Driven two-photon Jaynes–Cummings model: bounds on ⟨σz⟩

A doublet (σz = ±1, σ₊ = σ₋† = |↑⟩⟨↓|) couples to an untruncated oscillator a. In units of a's quantum,
H = a†a + σz + 0.4(a²σ₊ + a†²σ₋) + (σ₊ + σ₋).
Enclose ⟨σz⟩ in the lowest of the states that H connects to |1,↓⟩ (one quantum).

Bounds are rounded outwards (lower ones down, upper ones up), and pivots are rounded down. Widths come from the printed numbers.

a²σ₊ annihilates |1,↓⟩, and σ₊ and a†²σ₋ alternately generate |1,↓⟩, |1,↑⟩, |3,↓⟩, |3,↑⟩, |5,↓⟩, …. In this chain d(n) = ⟨n|H|n⟩ and β(n) = ⟨n−1|H|n⟩², counting sites from 0.
|2j+1,↓⟩: d(2j) = (2j+1) − 1 = 2j, β(2j) = 0.16(2j+1)(2j).
|2j+1,↑⟩: d(2j+1) = (2j+1) + 1 = 2j + 2, β(2j+1) = 1.
Thus d = 0, 2, 2, 4, 4, 6, 6, 8, … and β = 0, 1, 0.96, 1, 3.2, 1, 6.72, 1, ….

The lowest state is a trial state for H + εσz, whose lowest level therefore obeys E(ε) ≤ E(0) + ε⟨σz⟩. So E(0) is needed from above, and E(±ε) from below. The state ψ = (200, −97, 43, −11, 5) has Σψ² = 51404 and Σdψ² = 18818 + 3698 + 484 + 100 = 23100, and the links subtract 2(19400√1 + 4171√0.96 + 473√1 + 55√3.2) ≥ 48116.2, so ⟨H⟩ ≤ (23100 − 48116.2)/51404 ≤ −0.4866. Its own value of σz, (−40000 + 9409 − 1849 + 121 − 25)/51404 ≈ −0.629, is no bound.

For ε = 0.05, d(2j) = 2j − 0.05 and d(2j+1) = 2j + 2.05. For any weight q > 0, a link can lower the energy by at most qψ(n)² + (β/q)ψ(n−1)², by a completed square. So H ≥ diag R, with R(n) = d(n) − q(n) − β(n+1)/q(n+1) and q(0) = 0. The weights q(2j) = 0.8(2j+1) and q(2j+1) = 3.2 give, for n ≥ 1,
R(2j) = 2j − 0.05 − 0.8(2j+1) − 0.3125 = 0.4j − 1.1625,
R(2j+1) = 2j + 2.05 − 3.2 − 0.2(2j+2) = 1.6j − 1.55.
Beyond site 4, R(n) ≥ R(6) = 0.0375 ≥ x = −0.5189, so there the pivots of H − x, eliminated inwards by p(n) = d(n) − x − β(n+1)/p(n+1), are at least q(n). From q(5) = 3.2, rounding down:
p(4): 4.4689 − 1/3.2 → 4.1564
p(3): 4.5689 − 3.2/4.1564 → 3.799
p(2): 2.4689 − 1/3.799 → 2.2056
p(1): 2.5689 − 0.96/2.2056 → 2.1336
p(0): 0.4689 − 1/2.1336 → 0.0002
All are positive, so E(0.05) ≥ −0.5189.

For ε = −0.05, d(2j) = 2j + 0.05 and d(2j+1) = 2j + 1.95. The same q gives R(2j) = 0.4j − 1.0625 and R(2j+1) = 1.6j − 1.65. Beyond site 4, R(n) ≥ R(6) = 0.1375 ≥ x = −0.4562, and from q(5) = 3.2:
p(4): 4.5062 − 1/3.2 → 4.1937
p(3): 4.4062 − 3.2/4.1937 → 3.6431
p(2): 2.5062 − 1/3.6431 → 2.2317
p(1): 2.4062 − 0.96/2.2317 → 1.976
p(0): 0.5062 − 1/1.976 → 0.0001
So E(−0.05) ≥ −0.4562.

Hence ⟨σz⟩ ≥ (−0.5189 + 0.4866)/0.05 = −0.646 and ⟨σz⟩ ≤ (−0.4866 + 0.4562)/0.05 = −0.608. With more digits in the energies:
last site kept | ε | lower | upper | width/range of σz
2 | ±0.1 | −0.76 | −0.50 | 0.13
2 | ±0.01 | −1.66 | 0.40 | 1.0
2 | ±0.001 | −10.9 | 9.6 | 10
4 | ±0.1 | −0.650 | −0.601 | 0.025
4 | ±0.01 | −0.643 | −0.610 | 0.017
4 | ±0.001 | −0.77 | −0.48 | 0.15
9 | ±0.1 | −0.649 | −0.603 | 0.023
9 | ±0.01 | −0.6289 | −0.6243 | 0.0023
9 | ±0.001 | −0.62685 | −0.62638 | 2.4e-4

The curvature −E″(0) ≈ 0.45 adds about 0.45|ε| to the width at small ε, while errors in the energies are divided by |ε|. From the row with last site 9 and ε = ±0.001, −0.62685 ≤ ⟨σz⟩ ≤ −0.62638.